Sturmian bounds for H₆⁵⁺ as a piece of the body-centred cubic lattice

Nuclei 1–6, each of charge 1, are fixed at (0,0,0), (0,2,0), (1,1,1), (2,2,0), (3,1,1) and (3,3,1), in units of 2/√3. An electron in ℝ³, at distances r₁, …, r₆ from them, has H = −½Δ − 1/r₁ − … − 1/r₆ in atomic units. We enclose its ground energy E.

Bounds are rounded outwards (lower ones down, upper ones up), and the ratios Mv/v up for E's lower bound and down for its upper one. Gaps and percentages of −E come from the printed bounds.

The point group Ci makes the sites within {1,6}, {2,5} and {3,4} equivalent. The table gives the distances Rᵢⱼ, the potential of the other charges Zⱼ, and ⟨H⟩ (rounded up) in each nucleus's own 1s orbital. Distances, overlaps and matrices are shown rounded, but used unrounded.
site | to 1 | to 2 | to 3 | to 4 | to 5 | to 6 | Σ Zⱼ/Rᵢⱼ | 1s energy
1 | 0 | 2.31 | 2 | 3.27 | 3.83 | 5.03 | 1.70 | −2.15
2 | 2.31 | 0 | 2 | 2.31 | 3.83 | 3.83 | 1.89 | −2.33
3 | 2 | 2 | 0 | 2 | 2.31 | 3.27 | 2.24 | −2.64
Site 3 gives E ≤ −2.64, and merging all 6 units of charge gives E ≥ −18.

In the inner product of −½Δ + k²/2, k/rᵢ = Σₙ Pᵢₙ/n, where Pᵢₙ projects on the n² Sturmians of shell n about site i (hydrogen orbitals, all with exponent k). So H ≥ −k²/2 exactly when K = Σ ZᵢPᵢₙ/n is at most k (Birman–Schwinger). Past shell N, replacing 1/n by 1/(N+1) raises K and gives a lower bound on E, while replacing it by 0 gives an upper bound. As Σₙ Pᵢₙ = 1, either leaves a finite matrix.

For N = 1, K ≤ 3 + ½Σ ZᵢPᵢ₁, and that sum's nonzero eigenvalues are those of Mᵢⱼ = S(Rᵢⱼ)Zⱼ, with the overlap S(R) = (1+kR)e^(−kR). For a positive v, the top one lies between the least and greatest (Mv)ᵢ/vᵢ (Collatz–Wielandt). At k = 3.55, S(2) = 0.0067, S(2.31) = 0.0025 and the rest are under 0.0005. With v = 1 the greatest ratio is 1.023. So K ≤ 3 + 1.023/2 ≤ 3.55, and E ≥ −6.30125.
For the upper bound, K ≥ Σ ZᵢPᵢ₁. At k = 1.53, S(2) = 0.190, S(2.31) = 0.132, S(3.27) = 0.041, S(3.83) = 0.020 and S(5.03) = 0.0039. Here are M, with its columns summed over equivalent sites, and a v:
M | 1,6 | 2,5 | 3,4 | v | Mv/v
1 | 1.004 | 0.152 | 0.231 | 2 | 1.693
2 | 0.152 | 1.020 | 0.323 | 3 | 1.551
3 | 0.231 | 0.323 | 1.190 | 4 | 1.547
So K reaches 1.547 ≥ 1.53, and E ≤ −1.17045.

More shells, with k tuned, give these bounds in interval arithmetic. Only functions invariant under Ci are needed, as the ground state is positive.
N | functions | tail 6/(N+1) | lower | upper | gap/(−E) | time
1 | 3 | 3 | −6.16 | −1.20 | 169% | 40 ms
2 | 15 | 2 | −3.75 | −1.82 | 66% | 40 ms
3 | 42 | 3/2 | −3.13 | −2.36 | 26% | 40 ms
4 | 90 | 6/5 | −3.00 | −2.70 | 10% | 40 ms
6 | 273 | 6/7 | −2.945 | −2.899 | 1.6% | 0.1 s
8 | 612 | 2/3 | −2.937 | −2.919 | 0.62% | 0.5 s
12 | 1950 | 6/13 | −2.9322 | −2.9268 | 0.18% | 7.2 s
From N = 8 to 12 the gap falls like N^−3.0. The upper bound passes site 3's −2.64 by N = 4. An uncertified Ritz calculation in 294 Gaussians gives −2.9302.

A cut only misprices the weight beyond it. Here, uncertified, are the N = 12 trial state's weights ⟨Pᵢₙ⟩ in percent, the Gaussians' ⟨1/rᵢ⟩ = −∂E/∂Zᵢ, and the same derivative of the N = 2 lower bound.
site | n=1 | 2 | 3 | 4 | 5 | 6 | n>6 | ⟨1/rᵢ⟩ | at N=2
1 | 2.5 | 9.0 | 22.9 | 30.6 | 20.1 | 8.2 | 6.7 | 0.419 | 0.925
2 | 7.3 | 18.0 | 31.4 | 27.3 | 10.3 | 2.7 | 3.0 | 0.537 | 1.02
3 | 28.4 | 32.8 | 24.6 | 10.4 | 1.8 | 0.7 | 1.3 | 0.830 | 1.32
So ⟨−½Δ⟩ ≈ −2.930 + 2×0.419 + 2×0.537 + 2×0.830 ≈ 0.64. Cutting only some sites from 8 shells to 2 drops the lower bound from −2.937 to −3.219 for {1,6} (9.6% of −E), −3.108 for {2,5} (5.8%) and −2.999 for {3,4} (2.1%).

Changing the charge of {1,6}, at N = 8:
charge | E
0.25 | [−2.326, −2.314]
0.5 | [−2.526, −2.512]
0.75 | [−2.729, −2.714]
1 | [−2.937, −2.919]
1.25 | [−3.152, −3.130]
1.5 | [−3.389, −3.350]
E is concave in it, with slope −2⟨1/r₁⟩. So the chords from 1 to 0.25 and 1.25 prove 0.39 ≤ ⟨1/r₁⟩ ≤ 0.466.